Casimir inequalities for a spin-(3/2, ½, ½, ½) Heisenberg strip with four sites, two triangles and two squares per cell

Each cell n ∈ ℤ has spins aₙ, bₙ, cₙ and dₙ of lengths 3/2, ½, ½ and ½ (ħ = 1), and

H = Σₙ [2 (aₙ·bₙ + aₙ·cₙ + aₙ·dₙ + cₙ·aₙ₊₁ + dₙ·aₙ₊₁) + 3 (bₙ·cₙ + bₙ·dₙ)].

Bound the ground-state energy per cell, e, in exact rationals by adding angular momenta.

Bounds and percentage ranges are rounded outwards (lower ends down, upper ends up), but a fraction's decimal after ≈ is rounded to the nearest. The gap and percentages come from the printed bounds.

Averaged over n, let x = ⟨aₙ·bₙ⟩, y = ⟨aₙ·cₙ + aₙ·dₙ⟩/2, z = ⟨bₙ·cₙ + bₙ·dₙ⟩/2 and u = ⟨cₙ·aₙ₊₁ + dₙ·aₙ₊₁⟩/2, so that e = 2x + 4y + 6z + 4u. A block here is two groups of spins, with one coupling inside each and one between them. The pairs in a group of total length A add up to [A(A + 1) − Σs(s + 1)]/2, and groups of lengths A ≥ B have a scalar product in [−B(A + 1), AB]. A block's lowest level, averaged over its images under the lattice's symmetries, is a linear inequality on the means, and a linear program combines these.

Single bonds give x ≥ −5/4, y ≥ −5/4, z ≥ −3/4 and u ≥ −5/4, so e ≥ −5/2 − 5 − 9/2 − 5 = −17.

Blocks of three spins:
- With b₁ + c₁ of length 0 or 1, 2 a₁·(b₁ + c₁) + 5 b₁·c₁ is at least 0 − 15/4 = −15/4 or −5 + 5/4 = −15/4, so 2x + 2y + 5z ≥ −15/4 (the last optimum had −35/4).
- c₁·(a₁ + a₂) ≥ −½×(3 + 1), so y + u ≥ −2 (was −5/2).
- c₁·(b₁ + a₂) ≥ −½×(2 + 1), so z + u ≥ −3/2 (was −2).
Then e = (2x + 2y + 5z) + 2(y + u) + (z + u) + u ≥ −15/4 − 4 − 3/2 − 5/4 = −21/2 = −10.5. An optimal point is x = −1/2, y = −3/4, z = −1/4, u = −5/4. Such blocks of four, five or six gain nothing in x, y, z and u alone.

Bring in the uncoupled p = ⟨bₙ·aₙ₊₁⟩ and q = ⟨aₙ·aₙ₊₁⟩, which must cancel in the end:
- With a₁ + b₁ + a₂ of length ½, 3/2, 5/2 or 7/2, 7 c₁·(a₁ + b₁ + a₂) + a₁·b₁ + a₁·a₂ + b₁·a₂ is at least −21/4 − 15/4 = −9, −35/4 − 9/4 = −11, −49/4 + 1/4 = −12 or −63/4 + 15/4 = −12, so x + 7y + 7z + 7u + p + q ≥ −12.
- With a₁ + b₁ of length 1 or 2, −4 a₂·(a₁ + b₁) + 3 a₁·b₁ is at least −6 − 15/4 = −39/4 or −12 + 9/4 = −39/4, so 3x − 4p − 4q ≥ −39/4.
Then e = (2/3)(2x + 2y + 5z) + (8/21)(x + 7y + 7z + 7u + p + q) + (2/21)(3x − 4p − 4q) + (4/3)u ≥ −5/2 − 32/7 − 13/14 − 5/3 = −29/3 ≈ −9.6667. An optimal point is x = −37/36, y = −13/36, z = −7/36, u = −5/4, p = 19/36, q = 41/36.

Bring in the uncoupled r = ⟨cₙ·dₙ⟩, which must cancel in the end:
- With a₁ + c₁ of length 1 or 2, 4 b₁·(a₁ + c₁) + a₁·c₁ is at least −4 − 5/4 = −21/4 or −6 + 3/4 = −21/4, so 4x + y + 4z ≥ −21/4.
- With b₁ + c₁ + d₁ and a₁ + a₂ of lengths (½, 0), (½, 1), (½, 2), (½, 3), (3/2, 0), (3/2, 1), (3/2, 2) or (3/2, 3), 6 (a₁ + a₂)·(b₁ + c₁ + d₁) + 16 (b₁·c₁ + b₁·d₁ + c₁·d₁) + a₁·a₂ is at least −63/4, −83/4, −87/4, −87/4, 33/4, −23/4, −63/4 or −87/4, so 6x + 12y + 32z + 12u + 6p + q + 16r ≥ −87/4.
- With a₁ + c₁ + d₁ of length ½, 3/2 or 5/2, 3 b₁·(a₁ + c₁ + d₁) + a₁·c₁ + a₁·d₁ + c₁·d₁ is at least −9/4 − 9/4 = −9/2, −15/4 − 3/4 = −9/2 or −21/4 + 7/4 = −7/2, so 3x + 2y + 6z + r ≥ −9/2.
- With c₁ + d₁ + a₂ of length ½, 3/2 or 5/2, −3 b₁·(c₁ + d₁ + a₂) + c₁·d₁ + c₁·a₂ + d₁·a₂ is at least −3/4 − 9/4 = −3, −9/4 − 3/4 = −3 or −15/4 + 7/4 = −2, so −6z + 2u − 3p + r ≥ −3.
- c₁·d₁ ≤ ½×½, so r ≤ 1/4.
Then e = (2/81)(4x + y + 4z) + (884/2835)(x + 7y + 7z + 7u + p + q) + (16/135)(6x + 12y + 32z + 12u + 6p + q + 16r) + (5/27)(3x + 2y + 6z + r) + (61/567)(3x − 4p − 4q) + (16/81)(−6z + 2u − 3p + r) − (923/405)r ≥ −7/54 − 3536/945 − 116/45 − 5/6 − 793/756 − 16/27 − 923/1620 = −769/81 ≈ −9.4938. An optimal point is x = −365/324, y = −55/108, z = −19/324, u = −131/108, p = 127/324, q = 389/324, r = 1/4.

All two-group blocks of up to six among seven consecutive spins (ordered a₁, b₁, c₁, d₁, a₂, …), with 16 unknowns, give e ≥ −1059/113 ≈ −9.3717 from 12 inequalities, a separate certificate that is not printed. The uncoupled p, q and r were picked with hindsight, by trying subsets of the means in this program's certificate.

From above, take products of blocks in which two groups at full length are coupled to their least total spin. The projection theorem gives the moments, and a bond between blocks has their product. Periods of 1 and 2 cells were searched.
- Single spins, repeated every cell: point a₁ up and b₁, c₁, d₁ down. Then x = −3/4, y = −3/4, z = 1/4 and u = −3/4, so e ≤ −6.
- Pairs, repeated every cell: couple a₁ with b₁ to total spin 1, pointing up, so that ⟨a₁·b₁⟩ = −5/4, ⟨aᶻ₁⟩ = 5/4 and ⟨bᶻ₁⟩ = −1/4; point c₁, d₁ down. Then x = −5/4, y = −5/8, z = 1/8 and u = −5/8, so e ≤ −27/4 = −6.75.
- Up to four spins, repeated every cell: couple c₁ + d₁ + b₂ (spin 3/2) with a₂ to a singlet, so that, for example, ⟨c₁·a₂⟩ = −5/4. Then x = −5/4, y = 0, z = 0 and u = −5/4, so e ≤ −15/2 = −7.5.

Numerically, locally translation-invariant density matrices on 9 spins certify e ≥ −8.785 (1 s for the best cluster tried), and a matrix-product state of bond dimension 32 certifies e ≤ −8.663 (0.7 s). The gap between the rational bounds −1059/113 (from all two-group blocks) and −15/2 is 1.87, about 22% of |e| ≈ 8.663. By the numerical bounds, the rational lower bound's own error is 31 to 38% of that gap.

The matrix-product state has x = −1.1193, y = −0.7543, z = 0.0946, u = −0.9939, p = −0.0696, q = 1.1857 and r = 0.2500 (uncertified). Its excess over −769/81 is the sum of each inequality's slack times its multiplier:

inequality | slack | multiplier | product
4x + y + 4z ≥ −21/4 | 0.3969 | 2/81 | 0.0098
x + 7y + 7z + 7u + p + q ≥ −12 | 0.4216 | 884/2835 | 0.1315
6x + 12y + 32z + 12u + 6p + q + 16r ≥ −87/4 | 1.8511 | 16/135 | 0.2194
3x + 2y + 6z + r ≥ −9/2 | 0.4511 | 5/27 | 0.0835
3x − 4p − 4q ≥ −39/4 | 1.9277 | 61/567 | 0.2074
−6z + 2u − 3p + r ≥ −3 | 0.9034 | 16/81 | 0.1784
r ≤ 1/4 | 0.0000 | 923/405 | 0.0000

These products, from the rounded means, add up to 0.8300.

With coupling J on the x, y and u bonds, e = Jx + 2Jy + 6z + 2Ju. Keep to coupled pairs. Other blocks then matter too:
- b₁·(c₁ + d₁) ≥ −½×(1 + 1), so z ≥ −1/2.
- c₁·(a₁ + b₁ + a₂) ≥ −½×(7/2 + 1), so y + z + u ≥ −9/4.

J | optimal x, y, z, u | e ≥
0 to 4/3 | 1/8, −3/4, −1/2, −1 | −3 − (27/8)J
4/3 to 12/5 | −1/2, −3/4, −1/4, −5/4 | −3/2 − (9/2)J
12/5 to 6 | −9/8, −3/4, 0, −5/4 | −(41/8)J
6 to 12 | −5/4, −3/4, 1/8, −5/4 | 3/4 − (21/4)J